3-state Potts chain, with J₁, J₂, J₃ and h

Each site of an infinite chain has a colour s, which is a, b or c. The energy is the sum over i of w = J₁δ(sᵢ₋₁, sᵢ) + J₂δ(sᵢ₋₂, sᵢ) + J₃δ(sᵢ₋₃, sᵢ) − hδ(sᵢ, a). Bound the least energy per site, E₀, over all sequences, for (J₁, J₂, J₃, h) = (4, 4, 4, 1), (−1, 1, 1, 1), (2, 2, 1, 9) and (1, 1, 1, 2).

The colours other than a are equivalent, so after each step they are renamed in order of first appearance in the state. A sequence is a walk v → v′ on 14 states, the last three symbols, and w(x) is the cost of appending x. For any function u, u(v′) − u(v) telescopes, so E₀ ≥ min [w + u(v′) − u(v)] over all steps. Any cycle's mean cost is an upper bound, and the best u reaches the minimum mean cycle.

For (4, 4, 4, 1), no step is cheaper than appending a to bbb, so E₀ ≥ −1. Let fₖ(v) = min [w + fₖ₋₁(v′)], with f₀ = 0, be the least cost of k steps from v.

v | w(a) | w(b) | w(c) | f₁ | f₂ | f₃ | f₄
aaa | 11 | 0 | 0 | 0 | 0 | 3 | 3
aab | 7 | 4 | 0 | 0 | 3 | 3 | 3
aba | 7 | 4 | 0 | 0 | 3 | 3 | 3
abb | 3 | 8 | 0 | 0 | −1 | 2 | 2
abc | 3 | 4 | 4 | 3 | 3 | 3 | 6
baa | 7 | 4 | 0 | 0 | 0 | 3 | 3
bab | 3 | 8 | 0 | 0 | 3 | 3 | 3
bac | 3 | 4 | 4 | 3 | 3 | 3 | 6
bba | 3 | 8 | 0 | 0 | 3 | 3 | 3
bbb | −1 | 12 | 0 | −1 | −1 | 2 | 2
bbc | −1 | 8 | 4 | −1 | 2 | 2 | 2
bca | 3 | 4 | 4 | 3 | 3 | 3 | 6
bcb | −1 | 8 | 4 | −1 | 2 | 2 | 2
bcc | −1 | 4 | 8 | −1 | −1 | 2 | 2

Cutting the walk into free pieces of k steps gives E₀ ≥ min fₖ/k = −1, −1/2, 2/3, 1/2. Karp's algorithm finds the cycle (aabccabbc), which gives E₀ ≤ 1, leaving gaps of 18%, 14%, 3.0%, 4.5%. Gaps are relative to the full range of the energy per site, from the minimum to the maximum mean cycle, 11. Take u = min [fₖ − k] over k = 0 to 4. Then no excess Δ = w + u(v′) − u(v) − 1 is negative:

v | u | Δ(a) | Δ(b) | Δ(c)
aaa | −2 | 10 | 0 | 0
aab | −1 | 6 | 1 | 0
aba | −1 | 5 | 3 | 0
abb | −3 | 4 | 7 | 0
abc | 0 | 2 | 1 | 0
baa | −2 | 6 | 4 | 0
bab | −1 | 2 | 5 | 0
bac | 0 | 1 | 3 | 0
bba | −1 | 1 | 7 | 0
bbb | −3 | 0 | 11 | 0
bbc | −2 | 0 | 7 | 2
bca | 0 | 0 | 3 | 2
bcb | −2 | 0 | 6 | 3
bcc | −3 | 0 | 4 | 7

Δ vanishes along bbc → bca → baa → aab → abc → bcc → bba → bac → abb → bbc, which repeats (aabccabbc), so E₀ = (J₁ − h)/3 = 1. No other cycle ties. Now vary h alone. As E₀ is concave, certificates at the crossings and limits (not shown) prove the whole table.

a ground state | E₀ | range
(bc) | 4 | h ≤ −12
(abbcc) | (8 − h)/5 | −12 ≤ h ≤ −2
(aabccabbc) | (4 − h)/3 | −2 ≤ h ≤ 4
(abac) | (4 − h)/2 | 4 ≤ h ≤ 12
(aaabc) | (16 − 3h)/5 | 12 ≤ h ≤ 56/3
(aaab) | (24 − 3h)/4 | 56/3 ≤ h ≤ 24
(a) | 12 − h | h ≥ 24

For (−1, 1, 1, 1), no step is cheaper than appending a to bba, so E₀ ≥ −1 − 1 = −2.

v | w(a) | w(b) | w(c) | f₁ | f₂ | f₃ | f₄ | f₅ | f₆
aaa | 0 | 0 | 0 | 0 | −1 | −1 | −3 | −4 | −5
aab | 1 | −1 | 0 | −1 | −1 | −3 | −4 | −5 | −6
aba | −1 | 1 | 0 | −1 | −2 | −2 | −3 | −4 | −5
abb | 0 | 0 | 0 | 0 | −2 | −3 | −4 | −5 | −5
abc | 0 | 1 | −1 | −1 | −2 | −4 | −5 | −5 | −6
baa | −1 | 1 | 0 | −1 | −1 | −2 | −3 | −4 | −5
bab | 0 | 0 | 0 | 0 | −1 | −2 | −4 | −5 | −5
bac | 0 | 1 | −1 | −1 | −1 | −3 | −4 | −5 | −6
bba | −2 | 2 | 0 | −2 | −3 | −3 | −4 | −5 | −6
bbb | −1 | 1 | 0 | −1 | −3 | −4 | −4 | −5 | −6
bbc | −1 | 2 | −1 | −1 | −3 | −4 | −5 | −5 | −6
bca | −2 | 1 | 1 | −2 | −3 | −3 | −4 | −5 | −6
bcb | −1 | 0 | 1 | −1 | −3 | −4 | −4 | −5 | −6
bcc | −1 | 1 | 0 | −1 | −3 | −4 | −4 | −5 | −6

So E₀ ≥ min fₖ/k = −2, −3/2, −4/3, −5/4, −1, −1. Karp's algorithm finds the cycle (aaabbcc), which gives E₀ ≤ −6/7, leaving gaps of 62%, 35%, 26%, 21%, 7.7%, 7.7%. Gaps are relative to the full range, 13/7. Take u = min [fₖ + (6/7)k] over k = 0 to 6. Then no excess Δ = w + u(v′) − u(v) + 6/7 is negative:

v | u | Δ(a) | Δ(b) | Δ(c)
aaa | 0 | 6/7 | 0 | 0
aab | −6/7 | 17/7 | 0 | 1/7
aba | −2/7 | 0 | 10/7 | 2/7
abb | −5/7 | 2/7 | 1/7 | 0
abc | −11/7 | 8/7 | 2 | 0
baa | −1/7 | 0 | 8/7 | 1/7
bab | −5/7 | 9/7 | 6/7 | 0
bac | −6/7 | 10/7 | 8/7 | 0
bba | −9/7 | 0 | 24/7 | 9/7
bbb | −10/7 | 0 | 13/7 | 5/7
bbc | −11/7 | 1/7 | 3 | 0
bca | −9/7 | 0 | 16/7 | 17/7
bcb | −10/7 | 0 | 6/7 | 13/7
bcc | −10/7 | 0 | 12/7 | 6/7

Δ vanishes along bcc → bba → baa → aaa → aab → abb → bbc → bcc, which repeats (aaabbcc), so E₀ = (4J₁ + J₂ − 3h)/7 = −6/7. In all, 8 steps on 7 states lie on such cycles. The largest eigenvalue of their adjacency matrix is the root 1.1041 of x⁷ − 2, whose logarithm, 0.099, is the residual entropy per site. Now vary h alone.

a ground state | E₀ | range
(bbbccc) | −1/3 | h ≤ −1/2
(aabbcc) | (−3 − 2h)/6 | −1/2 ≤ h ≤ 3/4
(aaabbcc) | (−3 − 3h)/7 | 3/4 ≤ h ≤ 4/3
(aaabb) | (−1 − 3h)/5 | 4/3 ≤ h ≤ 3
(a) | 1 − h | h ≥ 3

For (2, 2, 1, 9), no step is cheaper than appending a to bbb, so E₀ ≥ −9.

v | w(a) | w(b) | w(c) | f₁ | f₂ | f₃ | f₄
aaa | −4 | 0 | 0 | −4 | −8 | −12 | −17
aab | −6 | 2 | 0 | −6 | −12 | −17 | −21
aba | −6 | 2 | 0 | −6 | −11 | −15 | −19
abb | −8 | 4 | 0 | −8 | −15 | −20 | −24
abc | −8 | 2 | 2 | −8 | −15 | −20 | −24
baa | −5 | 1 | 0 | −5 | −9 | −13 | −17
bab | −7 | 3 | 0 | −7 | −13 | −18 | −22
bac | −7 | 1 | 2 | −7 | −13 | −18 | −22
bba | −7 | 3 | 0 | −7 | −12 | −16 | −20
bbb | −9 | 5 | 0 | −9 | −16 | −21 | −25
bbc | −9 | 3 | 2 | −9 | −16 | −21 | −25
bca | −7 | 1 | 2 | −7 | −12 | −16 | −20
bcb | −9 | 3 | 2 | −9 | −16 | −21 | −25
bcc | −9 | 1 | 4 | −9 | −16 | −21 | −25

So E₀ ≥ min fₖ/k = −9, −8, −7, −25/4. Karp's algorithm finds the cycle (aaab), which gives E₀ ≤ −17/4, leaving gaps of 51%, 41%, 30%, 22%. Gaps are relative to the full range, 37/4. Take u = min [fₖ + (17/4)k] over k = 0 to 4. Then no excess Δ = w + u(v′) − u(v) + 17/4 is negative:

v | u | Δ(a) | Δ(b) | Δ(c)
aaa | 0 | 1/4 | 0 | 0
aab | −17/4 | 0 | 13/4 | 5/4
aba | −5/2 | 0 | 7/2 | 3/2
abb | −29/4 | 0 | 29/4 | 13/4
abc | −29/4 | 0 | 21/4 | 21/4
baa | −3/4 | 0 | 7/4 | 3/4
bab | −21/4 | 0 | 21/4 | 9/4
bac | −21/4 | 0 | 13/4 | 17/4
bba | −7/2 | 0 | 11/2 | 5/2
bbb | −33/4 | 0 | 37/4 | 17/4
bbc | −33/4 | 0 | 29/4 | 25/4
bca | −7/2 | 0 | 7/2 | 9/2
bcb | −33/4 | 0 | 29/4 | 25/4
bcc | −33/4 | 0 | 21/4 | 33/4

Δ vanishes along aab → aba → baa → aaa → aab, which repeats (aaab), so E₀ = (2J₁ + 2J₂ + 2J₃ − 3h)/4 = −17/4. In all, 5 steps on 4 states lie on such cycles. The largest eigenvalue of their adjacency matrix is the root 1.1892 of x⁴ − 2, whose logarithm, 0.173, is the residual entropy per site. Now vary h alone.

a ground state | E₀ | range
(bbcc) | 3/2 | h ≤ −7/2
(abbcc) | (4 − h)/5 | −7/2 ≤ h ≤ −1
(aabccabbc) | (2 − h)/3 | −1 ≤ h ≤ 1/2
(aabc) | (3 − 2h)/4 | 1/2 ≤ h ≤ 13/2
(aaabc) | (7 − 3h)/5 | 13/2 ≤ h ≤ 22/3
(aaab) | (10 − 3h)/4 | 22/3 ≤ h ≤ 10
(a) | 5 − h | h ≥ 10

For (1, 1, 1, 2), no step is cheaper than appending a to bbb, so E₀ ≥ −2.

v | w(a) | w(b) | w(c) | f₁ | f₂ | f₃ | f₄
aaa | 1 | 0 | 0 | 0 | 0 | −1 | −2
aab | 0 | 1 | 0 | 0 | −1 | −2 | −2
aba | 0 | 1 | 0 | 0 | −1 | −1 | −2
abb | −1 | 2 | 0 | −1 | −2 | −3 | −3
abc | −1 | 1 | 1 | −1 | −2 | −2 | −2
baa | 0 | 1 | 0 | 0 | 0 | −1 | −2
bab | −1 | 2 | 0 | −1 | −1 | −2 | −2
bac | −1 | 1 | 1 | −1 | −1 | −2 | −2
bba | −1 | 2 | 0 | −1 | −1 | −1 | −2
bbb | −2 | 3 | 0 | −2 | −3 | −3 | −3
bbc | −2 | 2 | 1 | −2 | −3 | −3 | −3
bca | −1 | 1 | 1 | −1 | −1 | −1 | −2
bcb | −2 | 2 | 1 | −2 | −3 | −3 | −3
bcc | −2 | 1 | 2 | −2 | −3 | −3 | −3

So E₀ ≥ min fₖ/k = −2, −3/2, −1, −3/4. Karp's algorithm finds the cycle (abac), which gives E₀ ≤ −1/2, leaving gaps of 43%, 29%, 14%, 7.1%. Gaps are relative to the full range, 7/2. Take u = min [fₖ + (1/2)k] over k = 0 to 4. Then no excess Δ = w + u(v′) − u(v) + 1/2 is negative:

v | u | Δ(a) | Δ(b) | Δ(c)
aaa | 0 | 3/2 | 0 | 0
aab | −1/2 | 1 | 1/2 | 0
aba | 0 | 1/2 | 1 | 0
abb | −3/2 | 1/2 | 2 | 0
abc | −1 | 0 | 1/2 | 1/2
baa | 0 | 1/2 | 1 | 0
bab | −1/2 | 0 | 3/2 | 0
bac | −1/2 | 0 | 1 | 1/2
bba | −1/2 | 0 | 5/2 | 1/2
bbb | −2 | 0 | 7/2 | 1/2
bbc | −2 | 0 | 5/2 | 3/2
bca | −1/2 | 0 | 3/2 | 3/2
bcb | −2 | 0 | 5/2 | 3/2
bcc | −2 | 0 | 3/2 | 5/2

Δ vanishes along bac → aba → bac, which repeats (abac), so E₀ = (J₂ − h)/2 = −1/2. The only other such cycle, (aabc), shares no state with it, so there is no residual entropy. Now vary h alone.

a ground state | E₀ | range
(bc) | 1 | h ≤ −3
(abbcc) | (2 − h)/5 | −3 ≤ h ≤ −1/2
(aabccabbc) | (1 − h)/3 | −1/2 ≤ h ≤ 1
(abac) | (1 − h)/2 | 1 ≤ h ≤ 3
(aaabc) | (4 − 3h)/5 | 3 ≤ h ≤ 14/3
(aaab) | (6 − 3h)/4 | 14/3 ≤ h ≤ 6
(a) | 3 − h | h ≥ 6